²⁰Ne in the d5/2–s1/2–d3/2 shell model with pairing and quadrupole forces, spin 2

²⁰Ne is modelled as two protons and two neutrons outside an inert ¹⁶O core, in the finite basis of the orbits 0d5/2, 1s1/2 and 0d3/2 at ε = 0, 0.9 and 5.1 MeV. They interact only through isovector pairing of time-reversed states, with G = 0.8 MeV (so that a J = 0 pair in one orbit gains (j + ½)G), and the force −0.2 MeV·(r₁r₂/b²)² P₂(cos θ₁₂) between distinct nucleons, for oscillator orbitals of length b. Bound E, the lowest of the 143 levels with spin I = 2.

Bounds are rounded outwards (lower ones down, upper ones up). Gaps come from the printed numbers, and each set of other percentages is rounded to sum to 100%, counting any unlisted rest.

Diagonal elements of the interaction V, in MeV:
d5/2–d5/2, J = 0…5: −2.96, −0.37, −0.06, 0.23, 0.28, −0.20
d5/2–s1/2, J = 2, 3: 0.08, −0.40 (T = 0) and −0.08, 0.40 (T = 1)
d5/2–d3/2, J = 1…4: −0.43, 0.15, 0.22, −0.20 (T = 0) and −0.35, −0.04, 0.40, −0.08 (T = 1)
s1/2–s1/2, J = 0, 1: −0.80, 0
s1/2–d3/2, J = 1, 2: −0.40, −0.08 (T = 0) and 0.40, 0.08 (T = 1)
d3/2–d3/2, J = 0…3: −2.09, −0.10, 0.29, −0.10
Between J = 0 pairs in d5/2, s1/2, d3/2, V ≈ [−2.96, −2.08, −2.13; −2.08, −0.80, −1.70; −2.13, −1.70, −2.09].

Average over all determinants of protons (d5/2)², neutrons (d5/2)². Pair counts times means of the unrounded V, isospin 0 then 1, are (7/3)·(−0.080) + (11/3)·(−0.048) for d5/2–d5/2. With Σε = 0, this centroid, taken without regard to spin, is −0.36.

H is the sum over 6 pairs of V + (ε₁ + ε₂)/3, whose lowest eigenvalues, with their (J, T), are at least −5.188 (0, 1), −0.721 (1, 0), −0.616 (3, 0) and −0.452 (2, 1). So E ≥ 6·(−5.188) ≥ −31.13. By Yang's bound one pair state holds at most 4·22/(2·24) = 11/6 pairs, so filling the multiplets gives E ≥ (11/2)·(−5.188) + (1/2)·(−0.721) ≥ −28.90.

Minimizing ⟨H⟩ over two-body density matrices that obey necessary conditions gives a lower bound. Coupled to good angular momentum, the matrix has 63 entries, with ⟨I²⟩ = 6 (which fixes the spin only on average). D, Q and G require ⟨O†O⟩ ≥ 0 for O = aa, a†a† and a†a, and T1 and T2 require ⟨O†O + OO†⟩ ≥ 0 for a†a†a† and a†a†a, in blocks labelled by the rank and isospin of O. Where a row's optimum clearly violates a block not yet imposed, one is named.
conditions | blocks, largest size | E ≥ | gap | violated eigenvalue | time
D | 10, 5 | −21.14 | 211% | G(1, 0): −0.47 | 40 ms
DQ | 20, 5 | −21.14 | 211% | G(1, 0): −0.47 | 50 ms
DG | 22, 8 | −11.80 | 71% | T2(5/2, 1/2): −0.059 | 80 ms
DQG | 32, 8 | −11.80 | 71% | T2(5/2, 1/2): −0.059 | 90 ms
+T1 | 45, 22 | −11.80 | 71% | T2(5/2, 1/2): −0.059 | 0.2 s
+T2 | 60, 66 | −10.09 | 46% | – | 1 s
From above, diagonalization (497 states, 30 ms) gives −7.04. So −10.09 ≤ E ≤ −7.04 MeV, with the lower bound from the +T2 row, whose own certificate isn't printed. Gaps to that upper bound are shares of 6.68 MeV, the trial state's gain below the centroid.

In the trial state, the DQG certificate's squares make up its gap of 4.76 MeV (G 94%, D 6%). Of its 12 G blocks, these matter most. Listed, from unrounded values, are the lowest eigenvalue at the DQ optimum, the MeV lost if the block is dropped, its squares' value in the trial state, and the main transitions in its leading square.
block | eigenvalue | loss | value | transitions
(2, 0) | −0.26 | 0.39 | 0.74 | 43% d3/2→d5/2, 42% d3/2→s1/2, 6% s1/2→d3/2
(0, 1) | 0.02 | 0.36 | <0.001 | 47% d5/2→d5/2, 37% d3/2→d3/2, 16% s1/2→s1/2
(3, 0) | −0.26 | 0.32 | 1.74 | 44% s1/2→d5/2, 38% d5/2→s1/2, 11% d3/2→d3/2
(5, 0) | −0.12 | 0.28 | 0.81 | 100% d5/2→d5/2
(1, 0) | −0.47 | 0.27 | 0.53 | 40% d3/2→d5/2, 26% d3/2→d3/2, 20% d3/2→s1/2
(1, 1) | −0.12 | 0.037 | 0.39 | 60% d3/2→d5/2, 21% d5/2→d5/2, 11% s1/2→s1/2
(4, 0) | −0.12 | 0.031 | 0.23 | 88% d3/2→d5/2, 12% d5/2→d3/2

The orbits' occupations (uncertified), and the number of pairs in the fullest J = 0 isotriplet:
optimum | d5/2 | s1/2 | d3/2 | pairs
DQ | 2.60 | 0.93 | 0.47 | 4.12
DQG | 2.91 | 0.86 | 0.23 | 2.18
+T1 | 2.91 | 0.86 | 0.23 | 2.18
+T2 | 3.16 | 0.65 | 0.19 | 1.97
diagonalization | 3.06 | 0.82 | 0.12 | 1.19

The lowest level of each of these spins, with the same H, has these two lower bounds and upper bound:
I | DQG | +T2 | E ≤
0 | −12.14 | −10.77 | −10.56
2 | −11.80 | −10.09 | −7.04
4 | −10.36 | −8.11 | −5.64
6 | −6.80 | −4.85 | −0.91
8 | −1.27 | 0.37 | 0.39
Above the I = 0 level, I = 2 lies at 0.47 to 3.73, I = 4 lies at 2.45 to 5.13 and I = 6 lies at 5.71 to 9.86 MeV, and I = 8 lies above it too. A mixture of the I = 0 and 8 trial states has the same ⟨I²⟩ as I = 2 and an energy of at most −9.64, so no further positivity condition could lift that spin's bound above that energy.